Electrons at fillings 1/7, 3/10 and 3/7 of the n = 3 Landau level, near a stronger dielectric

Spin-polarized electrons on the infinite plane are confined to the n = 3 Landau level, with ν particles per flux quantum. Lengths are in magnetic lengths ℓ, and energies in e²/ℓ. A half-space with 9 times the host's permittivity begins at distance 1, which gives each unit charge an image −0.8. The pair potential is v(r) = 1/r − 0.8/√(r² + 4), with transform v̂(k) = 2π(1 − 0.8 exp(−2k))/k. The level's form factor is F = 1 − (3/2)x + (3/8)x² − (1/48)x³, with x = k². We bound ε, the least interaction energy per particle less the uniform mean field, in this projected model.

Bounds are rounded outwards: lower ones and their terms down, and upper ones (the trial states' energies) up. Gaps and percentages come from the printed numbers.

The guiding centres Rⱼ have a structure factor s = ⟨|Σⱼ exp(ik·Rⱼ)|²⟩/N ≥ 0, averaged over angles and without the mean density's peak. Write x = k² and [f] = ∫s f exp(−x/2) dx. A particle has on average aₘ = 2ν − 2(−1)ᵐ + [Lₘ] ≥ 0 partners of relative angular momentum m, with Laguerre's Lₘ(x). The statistics make aₘ = 0 for even m. With U = (1 − (3/2)x + (3/8)x² − (1/48)x³)² v̂/(4π), ε = ε₀ + [U]/2, where ε₀ = −½∫U exp(−x/2) dx = −0.24836, rounded down. Since s ≥ 0, any W ≤ U has [W] ≤ [U]. A certificate is a W whose moment the constraints bound from below. Interval arithmetic proves each inequality for all x > 0.

Those are the pair constraints. For three-fermion operators O, ⟨O†O + OO†⟩ ≥ 0 gives matrix conditions on the same unknowns. T2 is for a pair with odd m and a hole with angular momentum j about it, up to some m + j. Its diagonal is aₘ/4 + [ψ] ≥ 1, where ψ = 2(i!/(i + l)!) xˡ Lᵢ⁽ˡ⁾(x)² exp(−x/2), i = min(m, j) and l = |m − j|. T1 is for three particles, up to some total angular momentum, and starts with 3a₁ + a₃ ≥ 16 − 16/(3ν).

ν = 1/7. Use T2 for m = 3 and j = 4, with ψ = (1/2)x(4 − 6x + 2x² − (1/6)x³)² exp(−x/2).
W = 0.0762L₀ + 0.0258L₂ + 0.01305L₃ + 0.0325L₄ + 0.0236L₅ + 0.0553L₆ + 0.0147L₇ + 0.0178ψ = 0.24115 − 0.77345x + 1.63415x²/2 − 1.99955x³/6 + 1.4945x⁴/24 − 0.6641x⁵/120 + 0.1582x⁶/720 − 0.0147x⁷/5040 + 0.0178ψ ≤ U

x | 0.5 | 0.9 | 2 | 3.9 | 7 | 9.6 | 15
U | 0.0663 | 0.0018 | 0.1497 | 0.0364 | 0.5628 | 1.199 | 7.139
W | 0.0283 | 0.0017 | 0.1411 | 0.0362 | 0.5188 | 1.195 | 5.030

So [W] = 0.2947 − 0.4823ν + 0.0086a₃ + 0.0236a₅ + 0.0147a₇ + 0.0178(a₃/4 + [ψ] − 1), and ε ≥ −0.24836 + 0.11290 = −0.13546.

ν = 3/10. Use T2 for m = 3 and j = 0, with ψ = (1/3)x³ exp(−x/2). The optimum with pair constraints alone violates it, with a₃/4 + [ψ] = 0.857.
W = 0.0506L₀ + 0.028L₂ + 0.000975L₃ + 0.025L₄ + 0.0096L₅ + 0.0432L₆ + 0.0073L₇ + 0.0039ψ = 0.164675 − 0.517225x + 1.078225x²/2 − 1.316475x³/6 + 0.9765x⁴/24 − 0.4221x⁵/120 + 0.0943x⁶/720 − 0.0073x⁷/5040 + 0.0039ψ ≤ U

x | 0.5 | 0.9 | 2 | 4.7 | 7 | 10.6 | 15
U | 0.0663 | 0.0018 | 0.1497 | 0.0011 | 0.5628 | 0.8999 | 7.139
W | 0.0160 | 0.0012 | 0.0818 | 0.0009 | 0.5036 | 0.8980 | 6.276

So [W] = 0.26175 − 0.32935ν + 0.0096a₅ + 0.0073a₇ + 0.0039(a₃/4 + [ψ] − 1), and ε ≥ −0.24836 + 0.08147 = −0.16689.

ν = 3/7. Use T2 for m = 5 and j = 4, with ψ = (2/5)x(5 − 10x + 5x² − (5/6)x³ + (1/24)x⁴)² exp(−x/2). The optimum with pair constraints alone violates it, with a₅/4 + [ψ] = 0.576.
W = 0.0448L₀ + 0.0276L₂ + 0.0213L₄ + 0.00725L₅ + 0.0404L₆ + 0.005L₇ + 0.0074ψ = 0.14635 − 0.45405x + 0.9389x²/2 − 1.1407x³/6 + 0.83855x⁴/24 − 0.35465x⁵/120 + 0.0754x⁶/720 − 0.005x⁷/5040 + 0.0074ψ ≤ U

x | 0.5 | 0.9 | 2 | 4.6 | 7 | 10.2 | 15
U | 0.0663 | 0.0018 | 0.1497 | 0.00001 | 0.5628 | 1.062 | 7.139
W | 0.0165 | 0.0011 | 0.0683 | −0.0005 | 0.5037 | 1.056 | 7.096

So [W] = 0.2511 − 0.2927ν + 0.0054a₅ + 0.005a₇ + 0.0074(a₅/4 + [ψ] − 1), and ε ≥ −0.24836 + 0.06282 = −0.18554.

Upper bounds come from Hartree–Fock states. Uniform occupation gives νε₀, and each density wave adds its direct energy less its exchange.

State | ν = 1/7 | ν = 3/10 | ν = 3/7
uniform occupation | −0.0354 | −0.0745 | −0.1064
stripes | −0.0962 (period 6.9) | −0.1371 (period 7) | −0.1617 (period 7.2)
triangular Wigner crystal | −0.1089 | −0.1111 | −0.1434
triangular crystal of 2-particle bubbles | −0.0987 | −0.1353 | −0.1421
triangular crystal of 3-particle bubbles | −0.0650 | −0.1442 | −0.1573
triangular crystal of 4-particle bubbles | – | −0.1333 | −0.1616
triangular crystal of 5-particle bubbles | – | −0.1135 | −0.1576

Optimized lower bounds follow, first from the pair constraints up to a given m, and last with one group of them left out.

Constraints | ν = 1/7 | ν = 3/10 | ν = 3/7 | Time
s ≥ 0 alone | −0.2484 | −0.2484 | −0.2484 | –
m ≤ 1 | −0.2484 | −0.2484 | −0.2484 | 0.06 s
m ≤ 3 | −0.2484 | −0.2484 | −0.2484 | 0.06 s
m ≤ 5 | −0.2484 | −0.2484 | −0.2484 | 0.08 s
m ≤ 7 | −0.1352 | −0.1669 | −0.1864 | 0.1 s
m ≤ 11 | −0.1218 | −0.1637 | −0.1860 | 0.2 s
m ≤ 15 | −0.1218 | −0.1635 | −0.1860 | 0.2 s
m ≤ 19 | −0.1217 | −0.1635 | −0.1860 | 0.2 s
pairs and T1 to 15 | −0.1217 | −0.1635 | −0.1777 | 0.3 s
pairs and T2 to 4 | −0.1217 | −0.1630 | −0.1860 | 0.2 s
pairs and T2 to 10 | −0.1216 | −0.1587 | −0.1768 | 0.4 s
pairs and T1 to 15 and T2 to 16 | −0.1213 | −0.1578 | −0.1749 | 1.5 s
m ≤ 19 without the statistics' zeros | −0.1217 | −0.1637 | −0.1860 | –
m ≤ 19 without aₘ ≥ 0 | −0.1588 | −0.1752 | −0.1886 | –

With gaps relative to the best trial state's gain over uniform occupation:
At ν = 1/7, −0.1213 ≤ ε ≤ −0.1089 (17%); T1 and T2 close 3.1% of the gap that pairs leave.
At ν = 3/10, −0.1578 ≤ ε ≤ −0.1442 (20%); T1 and T2 close 30% of the gap that pairs leave.
At ν = 3/7, −0.1749 ≤ ε ≤ −0.1617 (24%); T1 and T2 close 46% of the gap that pairs leave.

The first amplitudes at the relaxations' optima are uncertified, and 0 means under 0.0005.

m | 1 | 3 | 5 | 7
pseudopotential Vₘ | 0.128 | 0.113 | 0.106 | 0.0832
ν = 1/7: aₘ with pair constraints | 0.05 | 0 | 0 | 0
with T1 and T2 | 0.05 | 0 | 0 | 0
in the best trial state | 0.0007 | 0.01 | 0.10 | 0.39
ν = 3/10: aₘ with pair constraints | 1.72 | 0 | 0 | 0
with T1 and T2 | 1.43 | 0.35 | 0 | 0
in the best trial state | 1.50 | 0.54 | 0.23 | 0.62
ν = 3/7: aₘ with pair constraints | 1.99 | 1.31 | 0 | 0
with T1 and T2 | 1.82 | 1.17 | 0.76 | 0.42
in the best trial state | 1.94 | 1.10 | 1.01 | 1.26